Sturmian bounds for H₇⁶⁺ as a centred square bipyramid

Nucleus 1 (charge 1) is at (0,0,0); nuclei 2–5 (charge 1) are at height z = 0, 2.5 from the z axis, at azimuths 0°, 90°, 180° and 270°; nucleus 6 (charge 1) is at (0,0,2); nucleus 7 (charge 1) is at (0,0,−2). They are held fixed. An electron in ℝ³, at distances r₁, …, r₇ from them, has H = −½Δ − 1/r₁ − … − 1/r₇ in atomic units. We enclose its ground energy E.

Bounds are rounded outwards (lower ones down, upper ones up), and the ratios Mv/v up for E's lower bound and down for its upper one. Gaps and percentages of −E come from the printed bounds.

The point group D₄h makes the sites within {2–5} and {6,7} equivalent. The table gives the distances Rᵢⱼ, the potential of the other charges Zⱼ, and ⟨H⟩ (rounded up) in each nucleus's own 1s orbital. Distances, overlaps and matrices are shown rounded, but used unrounded.
site | to 1 | to 2 | to 3 | to 4 | to 5 | to 6 | to 7 | Σ Zⱼ/Rᵢⱼ | 1s energy
1 | 0 | 2.5 | 2.5 | 2.5 | 2.5 | 2 | 2 | 2.60 | −3.00
2 | 2.5 | 0 | 3.54 | 5 | 3.54 | 3.20 | 3.20 | 1.79 | −2.27
6 | 2 | 3.20 | 3.20 | 3.20 | 3.20 | 0 | 4 | 2.00 | −2.46
Site 1 gives E ≤ −3.00, and merging all 7 units of charge gives E ≥ −24.5.

In the inner product of −½Δ + k²/2, k/rᵢ = Σₙ Pᵢₙ/n, where Pᵢₙ projects on the n² Sturmians of shell n about site i (hydrogen orbitals, all with exponent k). So H ≥ −k²/2 exactly when K = Σ ZᵢPᵢₙ/n is at most k (Birman–Schwinger). Past shell N, replacing 1/n by 1/(N+1) raises K and gives a lower bound on E, while replacing it by 0 gives an upper bound. As Σₙ Pᵢₙ = 1, either leaves a finite matrix.

For N = 1, K ≤ 3.5 + ½Σ ZᵢPᵢ₁, and that sum's nonzero eigenvalues are those of Mᵢⱼ = S(Rᵢⱼ)Zⱼ, with the overlap S(R) = (1+kR)e^(−kR). For a positive v, the top one lies between the least and greatest (Mv)ᵢ/vᵢ (Collatz–Wielandt). At k = 4.1, S(2) = 0.0025 and the rest are under 0.0005. With v = 1 the greatest ratio is 1.007. So K ≤ 3.5 + 1.007/2 ≤ 4.1, and E ≥ −8.405.
For the upper bound, K ≥ Σ ZᵢPᵢ₁. At k = 1.45, S(2) = 0.215, S(2.5) = 0.123, S(3.20) = 0.054, S(3.54) = 0.036, S(4) = 0.021 and S(5) = 0.0059. Here are M, with its columns summed over equivalent sites, and a v:
M | 1 | 2–5 | 6,7 | v | Mv/v
1 | 1 | 0.493 | 0.429 | 3 | 1.450
2 | 0.123 | 1.079 | 0.109 | 1 | 1.665
6 | 0.215 | 0.217 | 1.021 | 2 | 1.451
So K reaches 1.450 ≥ 1.45, and E ≤ −1.05125.

More shells, with k tuned, give these bounds in interval arithmetic. Only functions invariant under D₄h are needed, as the ground state is positive.
N | functions | tail 7/(N+1) | lower | upper | gap/(−E) | time
1 | 3 | 7/2 | −8.01 | −1.09 | 225% | 40 ms
2 | 8 | 7/3 | −4.57 | −1.64 | 95% | 40 ms
3 | 17 | 7/4 | −3.43 | −2.23 | 39% | 30 ms
4 | 29 | 7/5 | −3.17 | −2.71 | 15% | 40 ms
6 | 72 | 1 | −3.098 | −3.051 | 1.5% | 40 ms
8 | 142 | 7/9 | −3.086 | −3.065 | 0.68% | 60 ms
12 | 395 | 7/13 | −3.0805 | −3.0744 | 0.20% | 0.3 s
16 | 844 | 7/17 | −3.0792 | −3.0765 | 0.088% | 1.4 s
20 | 1545 | 1/3 | −3.0788 | −3.0772 | 0.052% | 6.3 s
From N = 12 to 20 the gap falls like N^−2.6. The upper bound passes site 1's −3.00 by N = 6. An uncertified Ritz calculation in 301 Gaussians gives −3.0781.

A cut only misprices the weight beyond it. Here, uncertified, are the N = 20 trial state's weights ⟨Pᵢₙ⟩ in percent, the Gaussians' ⟨1/rᵢ⟩ = −∂E/∂Zᵢ, and the same derivative of the N = 2 lower bound.
site | n=1 | 2 | 3 | 4 | 5 | 6 | n>6 | ⟨1/rᵢ⟩ | at N=2
1 | 50.9 | 34.9 | 11.1 | 1.6 | 1.0 | 0.1 | 0.4 | 1.09 | 1.99
2 | 1.4 | 5.8 | 19.3 | 35.2 | 27.7 | 6.6 | 4.0 | 0.399 | 1.01
6 | 5.7 | 15.2 | 30.6 | 31.5 | 12.2 | 1.8 | 3.0 | 0.517 | 1.36
So ⟨−½Δ⟩ ≈ −3.078 + 1.09 + 4×0.399 + 2×0.517 ≈ 0.64. Cutting only some sites from 16 shells to 2 drops the lower bound from −3.080 to −3.873 for {2–5} (26% of −E), −3.263 for {6,7} (5.9%) and −3.087 for {1} (0.23%).

Changing the charge of {6,7}, at N = 16:
charge | E
0.25 | [−2.3460, −2.3435]
0.5 | [−2.5827, −2.5802]
0.75 | [−2.8264, −2.8239]
1 | [−3.0792, −3.0765]
1.25 | [−3.3458, −3.3422]
1.5 | [−3.6370, −3.6302]
E is concave in it, with slope −2⟨1/r₆⟩. So the chords from 1 to 0.75 and 1.25 prove 0.50 ≤ ⟨1/r₆⟩ ≤ 0.539.